A ground-state bootstrap for a spin-½ chain with XXZ, ZXX, ZXZ and Z terms

Each site n ∈ ℤ has a spin ½, with Pauli matrices Xₙ, Yₙ, Zₙ, and

H = Σₙ [−XₙXₙ₊₁Zₙ₊₂ − ZₙXₙ₊₁Xₙ₊₂ − ZₙXₙ₊₁Zₙ₊₂ − 0.5 Zₙ].

Without a trial state, bound ⟨YₙYₙ₊₁⟩ and the energy per site, e, in every translation-invariant ground state.

Bounds are rounded outwards (lower ones down, upper ones up). Widths and percentages come from the printed bounds.

A ground state is stationary and no local operator A can lower its energy, so ⟨[H, A]⟩ = 0 and ⟨A†[H, A]⟩ ≥ 0. Here

[H, Xₙ] = 2i(−0.5Yₙ − Xₙ₋₂Xₙ₋₁Yₙ − Zₙ₋₂Xₙ₋₁Yₙ − YₙXₙ₊₁Xₙ₊₂ − YₙXₙ₊₁Zₙ₊₂),
[H, Yₙ] = 2i(0.5Xₙ + Xₙ₋₂Xₙ₋₁Xₙ + Zₙ₋₂Xₙ₋₁Xₙ − Zₙ₋₂Xₙ₋₁Zₙ − Xₙ₋₁ZₙZₙ₊₁ − Zₙ₋₁ZₙXₙ₊₁ − Zₙ₋₁ZₙZₙ₊₁ + XₙXₙ₊₁Xₙ₊₂ + XₙXₙ₊₁Zₙ₊₂ − ZₙXₙ₊₁Zₙ₊₂),
[H, Zₙ] = 2i(Zₙ₋₂Xₙ₋₁Yₙ + Xₙ₋₁YₙZₙ₊₁ + Zₙ₋₁YₙXₙ₊₁ + Zₙ₋₁YₙZₙ₊₁ + YₙXₙ₊₁Zₙ₊₂).

A semidefinite program over locally translation-invariant density matrices on four spins gives only ⟨YₙYₙ₊₁⟩ ≥ −1. Each line adds one equation, or the real part of one inequality, rescaled and with its strings translated to the origin. It was picked for its gain and brevity, from up to 12 violated ones tried at that step. Its value at the previous optimum and the program's new bound follow.
- A = 2X₁ + iY₁: ⟨5Z₁ − 16X₁X₂ − 8X₁Z₂ − 8Z₁X₂ + 14X₁X₂Z₃ + 14Z₁X₂X₃ + 22Z₁X₂Z₃⟩ ≥ 4 (was 0.00), and now ⟨YₙYₙ₊₁⟩ ≥ −0.995.
- A = X₁Y₂: ⟨X₁X₂ − Y₁Y₂ − 2Z₁Z₂ + 2X₁X₃ + 2Z₁X₃ − 2Z₁Z₃ + 2X₁X₂X₃X₄ + 2X₁X₂X₃Z₄ − 2X₁X₂Y₃Y₄ − 2X₁Z₂X₃Z₄ − 2Z₁X₂Y₃Y₄⟩ = 0 (was 1.48), and still ⟨YₙYₙ₊₁⟩ ≥ −0.995.
- A = Y₁Z₂: ⟨X₁Z₂ + 2Z₁Z₂ − 2X₁X₂X₃Z₄ − 2Y₁Y₂X₃Z₄ − 2Z₁X₂X₃Z₄ + 2Z₁X₂Z₃Z₄⟩ = 0 (was 0.62), and still ⟨YₙYₙ₊₁⟩ ≥ −0.995.
- A = Z₁Y₂: ⟨Z₁X₂ + 2Z₁Z₂ − 2Z₁X₂X₃X₄ − 2Z₁X₂X₃Z₄ − 2Z₁X₂Y₃Y₄ + 2Z₁Z₂X₃Z₄⟩ = 0 (was 1.03), and now ⟨YₙYₙ₊₁⟩ ≥ −0.976.

Starting afresh from ⟨YₙYₙ₊₁⟩ ≤ 1:
- A = 2Z₁X₂ + iZ₁Y₂: ⟨5Z₁ − 8X₁X₂ − 8X₁Z₂ + 10X₁X₂Z₃ + 30Z₁X₂X₃ + 12Z₁X₂Z₃ − 8Z₁X₂X₃Z₄⟩ ≥ 4 (was 0.00), and still ⟨YₙYₙ₊₁⟩ ≤ 1.
- A = Y₁Z₂: ⟨X₁Z₂ + 2Z₁Z₂ − 2X₁X₂X₃Z₄ − 2Y₁Y₂X₃Z₄ − 2Z₁X₂X₃Z₄ + 2Z₁X₂Z₃Z₄⟩ = 0 (was 1.60), and still ⟨YₙYₙ₊₁⟩ ≤ 1.
- A = Y₁ + Y₁Z₂: ⟨Z₁ + 2X₁X₂ + 2Z₁X₂ + Z₁Z₂ + 6X₁X₂Z₃ + 4Z₁X₂X₃ + 5Z₁X₂Z₃ + 2X₁X₂Z₃Z₄ + 2Z₁X₂X₃Z₄ + 2Z₁X₂Z₃Z₄⟩ ≥ 0 (was −3.67), and now ⟨YₙYₙ₊₁⟩ ≤ 0.998.
- A = 2X₁ + iY₁: ⟨5Z₁ − 16X₁X₂ − 8X₁Z₂ − 8Z₁X₂ + 14X₁X₂Z₃ + 14Z₁X₂X₃ + 22Z₁X₂Z₃⟩ ≥ 4 (was 2.40), and now ⟨YₙYₙ₊₁⟩ ≤ 0.996.

Starting afresh from e ≤ 1.703:
- A = X₁X₂ + 3iX₁Y₂: ⟨10Z₁ − 12X₁X₂ − 6X₁Z₂ − 6Z₁X₂ − 3Z₁Z₂ + 38X₁X₂Z₃ + 20Z₁X₂X₃ + 31Z₁X₂Z₃ − 6X₁X₂Z₃Z₄ − 6Z₁X₂Z₃Z₄⟩ ≥ 3 (was −56.32), and now e ≤ 0.455.
- A = Z₁X₂: ⟨Z₁ + 2X₁X₂Z₃ + 6Z₁X₂X₃ + 2Z₁X₂Z₃⟩ ≥ 0 (was −2.97), and now e ≤ 0.286.
- A = 2X₁ − iY₁: ⟨5Z₁ + 16X₁X₂ + 8X₁Z₂ + 8Z₁X₂ + 14X₁X₂Z₃ + 14Z₁X₂X₃ + 22Z₁X₂Z₃⟩ ≥ −4 (was −22.59), and now e ≤ 0.162.

The state may be averaged over complex conjugation and over the Pauli strings that commute with H, which settles many equations. With the remaining ones that fit the window (for single strings A within it), and the inequalities of all A on k adjacent spins, the bounds are as follows. Widths are those of e, relative to the estimate |e| ≈ 1.59702 from the trial state below.

spins | k | equations | ⟨YₙYₙ₊₁⟩ | e | width / |e| | time
3 | 1 | 1 | −1 to 1 | −2.268 to 0.289 | 160% | 0.08 s
4 | 2 | 5 | −0.967 to 0.973 | −1.702 to −0.114 | 99% | 0.2 s
5 | 3 | 22 | −0.668 to 0.690 | −1.6193 to −0.876 | 47% | 2 s
6 | 3 | 92 | −0.526 to 0.526 | −1.6193 to −0.929 | 43% | 18 s

A matrix-product state of bond dimension 32 has ⟨YₙYₙ₊₁⟩ = 0.2720 and proves e ≤ −1.59702. On five spins:

conditions | ⟨YₙYₙ₊₁⟩
equations only | −0.960 to 0.984
equations, k = 1 | −0.958 to 0.977
equations, k = 2 | −0.947 to 0.953
equations, k = 3 | −0.668 to 0.690
e ≤ −1.59702 only | 0.021 to 0.475
equations, k = 3, e ≤ −1.59702 | 0.070 to 0.422

The interval from commutators, of width 1.358, is 3.0 times wider than the one from the trial energy, of width 0.454. On five spins positivity alone gives e ≥ −1.6196, and commutators raise that to −1.6193, closing about 1% of its gap to −1.59702. Without a trial state, the best bounds are −0.526 ≤ ⟨YₙYₙ₊₁⟩ ≤ 0.526 and −1.6193 ≤ e ≤ −0.929. They come from the first table's row for six spins. The programs' certificates are not printed.